Testing whether energies add for a quartic double well

(a) A particle on the line has H = −d²/dx² + V with V = x⁴/2 − 2x³ − x² (ħ²/2m = 1). E₀ is its lowest energy. Let e₁ and e₂ be the corresponding energies with V replaced by V₁ = x⁴/4 − 2x³ and by V₂ = x⁴/4 − x². Prove or refute the claim E₀ ≥ e₁ + e₂.
(b) As in (a), with V = x⁴ − 2x³ − x², V₁ = x⁴/2 − 2x³ and V₂ = x⁴/2 − x².

Bounds are rounded outwards (lower ones down, upper ones up). Percentages and bounds on e₁ + e₂ come from the rounded numbers as printed.

(a) Adding the two Hamiltonians counts the kinetic energy twice, so the claim is not automatic. For real W(x), integrating ‖ψ′ + Wψ‖² by parts gives H = A†A + U, with A = d/dx + W and U = V + W′ − W². As A†A ≥ 0, H ≥ inf U, and a number lies under U if the difference can be written with no negative term.

For V₁. Take ψ = φ = e^(−2(x − 6)²), so that ψ′/φ = 24 − 4x. Averaging over the normalized φ², x is Gaussian with mean 6 and variance 1/8, so ⟨x⟩ = 6, ⟨x²⟩ = 289/8, ⟨x³⟩ = 873/4 and ⟨x⁴⟩ = 84675/64. Then
  kinetic = ⟨16x² − 192x + 576⟩ = 578 − 1152 + 576 = 2
  potential = ⟨x⁴/4 − 2x³⟩ = 84675/256 − 873/2 = −27069/256
and e₁ ≤ 2 − 27069/256 = −26557/256 < −103.73.

For V₂. Take ψ = φ = e^(−x²/4), so that ψ′/φ = −x/2. Averaging over the normalized φ², x is Gaussian with mean 0 and variance 1, so ⟨x²⟩ = 1 and ⟨x⁴⟩ = 3. Then
  kinetic = ⟨x²/4⟩ = 1/4
  potential = ⟨x⁴/4 − x²⟩ = 3/4 − 1 = −1/4
and e₂ ≤ 1/4 − 1/4 = 0.

For V. With W = ax², U = (1/2 − a²)x⁴ − 2x³ − x² + 2ax, and inf U is largest near a = 0.0278. For W = x²/20,
  W′ = x/10 and W² = x⁴/400
  U = 199x⁴/400 − 2x³ − x² + x/10
  U + 71/3 = 199x⁴/400 − 2x³ − x² + x/10 + 71/3 = (x − 10/3)²[(199/400)(x + 790/597)² + 8087/7164] + (1/4)(x − 323/135)² + 971/72900 ≥ 0
so E₀ ≥ −71/3 > −23.67.

So e₁ + e₂ ≤ −103.73 < −23.67 ≤ E₀, and the claim is true here. Numerically (uncertified) e₁ ≈ −103.781, e₂ ≈ −0.130 and E₀ ≈ −20.091, so the sum is off by 2480% of the zero-point energy (3.38).

(b) For V₁. Take ψ = φ = e^(−3(x − 17/6)²/2), so that ψ′/φ = 17/2 − 3x. Averaging over the normalized φ², x is Gaussian with mean 17/6 and variance 1/6, so ⟨x⟩ = 17/6, ⟨x²⟩ = 295/36, ⟨x³⟩ = 5219/216 and ⟨x⁴⟩ = 94033/1296. Then
  kinetic = ⟨9x² − 51x + 289/4⟩ = 295/4 − 289/2 + 289/4 = 3/2
  potential = ⟨x⁴/2 − 2x³⟩ = 94033/2592 − 5219/108 = −31223/2592
and e₁ ≤ 3/2 − 31223/2592 = −27335/2592 < −10.54.

For V₂. Take ψ = φ = e^(−x²/2), so that ψ′/φ = −x. Averaging over the normalized φ², x is Gaussian with mean 0 and variance 1/2, so ⟨x²⟩ = 1/2 and ⟨x⁴⟩ = 3/4. Then
  kinetic = ⟨x²⟩ = 1/2
  potential = ⟨x⁴/2 − x²⟩ = 3/8 − 1/2 = −1/8
and e₂ ≤ 1/2 − 1/8 = 3/8 < 0.38.

For V. With W = ax², U = (1 − a²)x⁴ − 2x³ − x² + 2ax, and inf U is largest near a = 0.170. For W = x²/4,
  W′ = x/2 and W² = x⁴/16
  U = 15x⁴/16 − 2x³ − x² + x/2
  U + 9/2 = 15x⁴/16 − 2x³ − x² + x/2 + 9/2 = (15/16)(x² − 16x/15 − 4/3)² + (13/30)(x − 5/2)² + 1/8 ≥ 0
so E₀ ≥ −9/2 = −4.5.

So e₁ + e₂ ≤ −10.16 < −4.50 ≤ E₀, and the claim is true here. Numerically (uncertified) e₁ ≈ −10.600, e₂ ≈ 0.294 and E₀ ≈ −1.984, so the sum is off by 342% of the zero-point energy (2.43).